Casimir bounds for spins 5/2 on a three-armed dendrimer

All 10 sites have spin s = 5/2. H = Σ J Sᵢ·Sⱼ over 9 bonds:
J = 2 on 2–5, 2–6, 3–7, 3–8, 4–9, 4–10
J = 1 on 1–2, 1–3, 1–4
Bound E₀, the lowest of its 6.0×10⁷ energies, by splitting H into solvable pieces.

Bounds are rounded outwards (lower ones down, upper ones up). Gaps, the slack and its shares come from the printed numbers.

If H is a sum of pieces, E₀ is at least the sum of their lowest eigenvalues. S(A) sums the spins on the sites A, so S(A)² = Σ s(s+1) + 2Σ Sᵢ·Sⱼ. Two such spins of sizes a and b, coupled to c (written a ⊗ b → c), have S(A)·S(B) = [c(c+1) − a(a+1) − b(b+1)]/2. Images are under the 48 symmetries generated by (9 10), (7 8), (3 4)(7 9)(8 10), (5 6) and (2 3)(5 7)(6 8).

Minimizing each bond, E₀ ≥ −3×(5/2)×(5/2 + 1) − 6×2×(5/2)×(5/2 + 1) = −131.25. That would need S₁·S(2,3,4) = −3×8.75 = −26.25, below its minimum −21.25.

A star is a site with some of its neighbours. A linear program shares the couplings among stars:
  S₂·S(1,5,6) ≥ −(5/2)×(15/2 + 1) = −21.25; likewise S₃·S(1,7,8) and S₄·S(1,9,10)
  S₂·S(5,6) ≥ −(5/2)×(5 + 1) = −15; likewise S₃·S(7,8) and S₄·S(9,10)
Pairs in several pieces get their full J: 2×1 = 2 on 2–5 (and pairs equivalent by symmetry). So E₀ ≥ −3×21.25 − 3×15 = −108.75.

Any state's mean energy bounds E₀ from above. A collinear state with 2, 3, 4 down satisfies every bond and gives −6×12.5 − 3×6.25 = −93.75. In a coupled state Sᵢ acts as gᵢS(A) (projection theorem), with g = 1 at first. Joining A to B adds the energy K times the product S(A)·S(B), where K = Σ J gᵢgⱼ over the bonds between them:
  Align S(1,5,6) to 15/2: g = 1/3.
  Align S(7,8) to 5: g = 1/2.
  Align S(9,10) to 5: g = 1/2.
  S₄ with S(9,10), 5/2 ⊗ 5 → 5/2: product (8.75 − 8.75 − 30)/2 = −15, K = 2×2×(1/2) = 2, energy −30; g scales by (8.75 − 15)/8.75 = −5/7 and 12/7.
  S₃ with S(7,8), 5/2 ⊗ 5 → 5/2: product (8.75 − 8.75 − 30)/2 = −15, K = 2×2×(1/2) = 2, energy −30; g scales by (8.75 − 15)/8.75 = −5/7 and 12/7.
  S(1,5,6) with S₂, 15/2 ⊗ 5/2 → 5: product (30 − 63.75 − 8.75)/2 = −21.25, K = 1×(1/3) + 2×2×(1/3) = 5/3, energy −425/12; g scales by (63.75 − 21.25)/30 = 17/12 and −5/12.
  S(1,2,5,6) with S(3,7,8), 5 ⊗ 5/2 → 15/2: product (63.75 − 30 − 8.75)/2 = 12.5, K = 1×(−5/7)×(17/36) = −85/252, energy −2125/504; g scales by (30 + 12.5)/63.75 = 2/3 and 1/3.
  S(1,2,3,5,6,7,8) with S(4,9,10), 15/2 ⊗ 5/2 → 10: product (110 − 63.75 − 8.75)/2 = 18.75, K = 1×(−5/7)×(17/54) = −85/378, energy −2125/504.
So E₀ ≤ −2×30 − 425/12 − 2×2125/504 < −103.84, with S = 10.

method | certified E₀ | relative gap to −106.615
9 bonds | ≥ −131.25 | 23%
+ 16 stars | ≥ −108.75 | 2.0%
+ mixtures of S(A)², S(B)², S(A)·S(B) (0.2 s) | ≥ −108.75 | 2.0%
SDP, ⟨O†O⟩ ≥ 0 for O linear in the spins (7 moments, <0.1 s) | ≥ −131.26 | 23%
SDP, O quadratic (86 moments, 0.1 s) | ≥ −106.678 | 0.059%
collinear | ≤ −93.75 | 12%
coupled | ≤ −103.84 | 2.6%
matrix-product state (80 multiplets kept, S = 10, 3 s) | ≤ −106.615 | 0

Uncertified ⟨Sᵢ·Sⱼ⟩, averaged over images, in the matrix-product state (coupled state in brackets): −6.14 (−5.17) on 1–2, −7.35 (−7.36) on 2–5. The last split's slack, −106.615 + 108.75 = 2.135, divides among its pieces by how far their means in that state (from unrounded correlations) exceed their minima:
piece | mean | minimum | share with images
S₂·S(1,5,6) | −20.838 | −21.25 | 58%
S₂·S(5,6) | −14.70 | −15 | 42%